Grand potential of free fermions on a three-dimensional net with coordination 4, 5 and 7 at T = 1/2

The infinite net has sites A to E in each cell (r₁,r₂,r₃). The bonds are A–B(−1,0,0), A–E, A–E(0,−1,0), A–E(0,0,−1), B–B(0,1,0), B–C, C–C(0,1,0), C–D, D–D(0,1,0), D–E, D–E(0,−1,0), E–E(0,1,0) and their translates, where a bare letter means cell 0. Spinless fermions hop with the one-particle matrix h, whose elements are −1 on every bond, at zero chemical potential. With Boltzmann's constant 1, bound W = −T ln 2 − Ω, where Ω is the grand potential per site.

Bounds are rounded outwards (lower ones down, upper ones up), and the gaps between them come from the printed numbers.

Over h's eigenvalues ε, Ω = ⟨ε⟩/2 − T⟨ln 2cosh(ε/2T)⟩. So W is the mean of g(x) = (1/2) ln cosh(√x) over the spectrum of x = h². As a sum of T ln(1 + x/ν²) over Matsubara frequencies ν, g has derivatives of alternating sign. The absolute entries of h map the site weights (2, 1, 1, 2, 3) to (10, 5, 5, 11, 16), at most 11/2 times as much, so x ≤ 121/4.

Summing the squares in a row of hᵏ gives the diagonal of h²ᵏ.
At A, h²: 4×1² = 4; h⁴: 4² + 2² + 19×1² = 39; h⁶: 2×11² + 10² + 7² + 5×4² + 4×3² + 11×2² + 31×1² = 582.
At B, h²: 4×1² = 4; h⁴: 4² + 2×2² + 8×1² = 32; h⁶: 9² + 2×8² + 7² + 4×3² + 7×2² + 16×1² = 338.
At C, h²: 4×1² = 4; h⁴: 4² + 4×2² + 5×1² = 37; h⁶: 10² + 3×9² + 8×3² + 3×2² + 11×1² = 438.
At D, h²: 5×1² = 5; h⁴: 5² + 7×2² + 9×1² = 62; h⁶: 2×14² + 2×12² + 10² + 6² + 2×5² + 3×4² + 8×3² + 9×2² + 13×1² = 1035.
At E, h²: 7×1² = 7; h⁴: 7² + 6×2² + 17×1² = 90; h⁶: 2×15² + 2×14² + 2×11² + 2×10² + 4×5² + 10×3² + 17×2² + 19×1² = 1561.

For k = 0, 1, …, the moments mₖ = ⟨xᵏ⟩ begin 1, 24/5, 52, 3954/5, 14612, 1511034/5, 33378374/5, 767775914/5. The means of (121/4 − x)xᵏ begin 509/20, 466/5, 3911/5, 93097/10, 699031/5, 24660809/10.

A Gauss, Radau or Lobatto rule replaces the spectrum by a few weighted nodes with the same moments up to order K, fixing none, one or both ends of x's range as nodes. The others are the roots of a polynomial that is orthogonal under the weight which vanishes at those ends. The rule integrates a Hermite interpolant of g, whose remainder has one sign, so rules with a node at 0 give lower bounds and the others upper bounds.
K = 1: Lobatto gives (509/605) g(0) + (96/605) g(121/4), so W ≥ 0.381.
   Gauss gives g(24/5), so W ≤ 0.756.
K = 2: Radau gives (181/325) g(0) + (144/325) g(65/6), so W ≥ 0.575.
   Radau gives 0.9572 g(1864/509) + 0.04280 g(121/4) ≈ 0.5944 + 0.1029, so W ≤ 0.698.
K = 3: Lobatto gives 0.4742 g(0) + 0.50806 g(3911/466) + 0.01772 g(121/4) ≈ 0 + 0.5606 + 0.0426, so W ≥ 0.603.
   Gauss, from the roots of 362x² − 6765x + 13648, gives 0.8226 g(2.301) + 0.1774 g(16.39) ≈ 0.358 + 0.298, so W ≤ 0.656.
K = 4: Radau, from the roots of 6824x² − 181350x + 840371, gives 0.3864 g(0) + 0.5362 g(5.979) + 0.07739 g(20.60) ≈ 0 + 0.4717 + 0.1488, so W ≥ 0.620.
   Radau, from the roots of 448830x² − 6561233x + 10233088, gives 0.7414 g(1.775) + 0.24925 g(12.843) + 0.009342 g(121/4) ≈ 0.2619 + 0.3603 + 0.0225, so W ≤ 0.645.
K = 5: Lobatto, from the roots of x² − 22.468x + 88.677, gives 0.3523 g(0) + 0.5311 g(5.108) + 0.11166 g(17.360) + 0.004908 g(121/4) ≈ 0 + 0.4190 + 0.1939 + 0.0118, so W ≥ 0.624.
   Gauss, from the roots of 324739x³ − 10670760x² + 78127981x − 76938390, gives 0.6158 g(1.163) + 0.3377 g(8.960) + 0.04653 g(22.74) ≈ 0.152 + 0.389 + 0.095, so W ≤ 0.636.

Gaps are relative to the last row's midpoint, W ≈ 0.631, and some odd K are skipped.
K | W ≥ | W ≤ | gap/W
6 | 0.6286 | 0.6341 | 0.87%
7 | 0.6297 | 0.6324 | 0.43%
8 | 0.6305 | 0.6319 | 0.22%
10 | 0.63101 | 0.63135 | 0.054%
12 | 0.631122 | 0.631212 | 0.014%
14 | 0.631153 | 0.631178 | 0.0040%
These rules and 14 exact moments took 0.8 s. The high-temperature series begins 6/5 − 13/6 + 659/75 − 62101/1260 ≈ −41.47, with growing terms. Over a range of T, K = 8 gives:
T | W ≥ | W ≤
2 | 0.272584 | 0.272585
1 | 0.452191 | 0.452206
1/2 | 0.6305 | 0.6319
1/4 | 0.752 | 0.765
1/8 | 0.818 | 0.847

The derivatives of ½√x tanh(√x/2T) and of √x alternate too. At K = 14, the first gives the energy −0.85808 ≤ ⟨H − μN⟩ ≤ −0.85785 per site, hence for the entropy s = (⟨H − μN⟩ − Ω)/T, 0.23929 ≤ s ≤ 0.23981. The second gives −0.924 ≤ Ω ≤ −0.903 at T = 0.